Bounds on the charge gap of an acyclic C₁₂H₁₄ non-Kekulé diradical in the Pariser–Parr–Pople model

The molecule is C₁₂H₁₄, with the SMILES [CH2]C(=C)C=CC=CC=CC([CH2])=C. Its 12 carbons, numbered in that order, have one π orbital each, and the 11 bonds are 1–2–3, 4–5–…–11, 2–4 and 10–12. The Hamiltonian is H = −t Σ hᵢⱼ + U Σ nᵢ↑nᵢ↓ + Σ Vᵢⱼ(nᵢ − 1)(nⱼ − 1), where hᵢⱼ = Σσ (c†ᵢσ cⱼσ + h.c.) hops along a bond. Here t = 2.4 eV and U = 8 eV. The geometry is idealized as flat, with bonds of 1.4 Å and 120° angles; 1–2–4–5, 2–4–5–6, 4–5–6–7, 5–6–7–8, 6–7–8–9, 7–8–9–10 and 8–9–10–12 are trans. The last sum has each pair of atoms once. At r Å apart, Vᵢⱼ is the screened form U/(2√(1 + 0.6117r²)) rounded to 0.01 eV, which at the shortest distances gives 2.70 eV at 1.40 Å, 1.87 eV at 2.42 Å and 1.66 eV at 2.80 Å.

E(N) is the lowest energy of this finite lattice model with N π electrons and any spin. We bound Δ = E(13) + E(11) − 2E(12), the model's ionization energy less its electron affinity.

Bounds are rounded outwards (lower ones down, upper ones up). Differences and percentages come from the printed numbers.

The Hückel levels are ±4.8000, ±4.5105, ±3.6770, ±2.4000, ±0.8335 and 0 (twice) eV, so 12 free electrons leave an open shell, with two in the two orbitals at 0 eV. The interaction alone is least for occupations such as 111111111110, 111111111111 and 211111111111, with 11, 12 and 13 electrons. The graph is bipartite, so particle–hole symmetry gives E(13) = E(11) + 8 eV.

energy | N = 11 | N = 12 | N = 13 | second difference
free electrons | −32.4420 | −32.4420 | −32.4420 | 0.0000
least interaction energy | 0 | 0 | 8 | 8
best determinant found (upper bounds) | −20.680 | −18.679 | −12.680 | 3.998
Lanczos vector (upper bounds) | −22.234 | −20.380 | −14.234 | 4.292

The Lanczos vectors have spins 3/2, 0 and 3/2. To prove Δ > 0, lower bounds on E(11) and E(13) must add up to more than 2×(−20.380) = −40.760 eV. For each N we minimize ⟨H⟩ over moments for which ⟨A†B⟩ is a positive semidefinite matrix and ⟨A†(Σnᵢ − N)⟩ = 0, averaging over the symmetry (1↔12, 2↔10, 3↔11, 4↔9, 5↔8, 6↔7), and verify the dual solution in interval arithmetic. For N = 11 and 13 every multiplet has a member with total Sᶻ = ½, so that is fixed too. Rung 0 draws A and B from 1, cᵢσ, nᵢ, nᵢ↑nᵢ↓, cᵢ↑cᵢ↓ and the spins Sᵢ, and each later rung adds a family, all together with adjoints, spin-rotated images and i ↔ j.

rung | added | most moments | seconds | E(11) ≥ | E(12) ≥ | E(13) ≥ | Δ ≥ | Δ ≤
0 | – | 468 | 0.7 | −32.887 | −32.443 | −24.887 | −17.014 | 28.418
1 | nᵢ↓cᵢ↑ on the 12 atoms | 672 | 1 | −25.666 | −23.170 | −17.666 | −2.572 | 9.872
2 | c†ᵢσ cⱼσ′ and cᵢσ cⱼσ′ on the 11 bonds | 1682 | 13 | −24.269 | −21.859 | −16.269 | 0.222 | 7.250
3 | Sᶻᵢcⱼ↑ + S⁻ᵢcⱼ↓ on the 11 bonds | 2304 | 20 | −23.556 | −21.118 | −15.556 | 1.648 | 5.768
4 | nᵢcⱼ↑ on the 11 bonds | 3294 | 56 | −23.447 | −21.033 | −15.447 | 1.866 | 5.598

Rung 2 is the first to prove Δ > 0. By the last, 12 electrons are favoured over both 11 and 13 for every chemical potential between −20.380 + 23.447 = 3.067 and −15.447 + 20.380 = 4.933 eV. The last brackets on the three energies are 1.213, 0.653 and 1.213 eV wide, which makes that on Δ 3.732 eV wide, or 87% of the trial states' |Δ|.

Rung 3 gives these bounds when it is told less about the sector.

rung 3 with | E(11) ≥ | E(12) ≥ | E(13) ≥ | Δ ≥ | Δ ≤
no condition on Sᶻ | −23.591 | −21.118 | −15.591 | 1.578 | 5.768
only ⟨Σnᵢ⟩ = N | −23.591 | −21.118 | −15.591 | 1.578 | 5.768

These are some of the last rung's uncertified moments, with the symmetry-averaged trial states' in brackets.

moment | N = 11 | N = 12 | N = 13
⟨n₁⟩ | 0.900 (0.945) | 1.000 (1.000) | 1.100 (1.055)
⟨n₂⟩ | 0.928 (0.969) | 1.000 (1.000) | 1.072 (1.031)
⟨n₃⟩ | 0.907 (0.951) | 1.000 (1.000) | 1.093 (1.049)
⟨n₄⟩ | 0.921 (0.853) | 1.000 (1.000) | 1.079 (1.147)
⟨n₅⟩ | 0.924 (0.912) | 1.000 (1.000) | 1.076 (1.088)
⟨n₆⟩ | 0.920 (0.870) | 1.000 (1.000) | 1.080 (1.130)
Σ⟨nᵢ↑nᵢ↓⟩ | 1.210 (1.368) | 1.571 (1.660) | 2.210 (2.368)

For the plain Hubbard model on the same graph, in units of t, rung 3 gives:

model | E(11) | E(12) | E(13) | Δ ≥ | trial Δ | Δ ≤
Hubbard, U = 1t | [−11.434, −11.261] | [−11.134, −11.013] | [−10.434, −10.261] | 0.158 | 0.504 | 0.746
Hubbard, U = 2t | [−9.924, −9.551] | [−9.230, −8.981] | [−7.924, −7.551] | 0.114 | 0.860 | 1.358
Hubbard, U = 4t | [−7.939, −7.279] | [−6.574, −6.169] | [−3.939, −3.279] | 0.460 | 1.780 | 2.590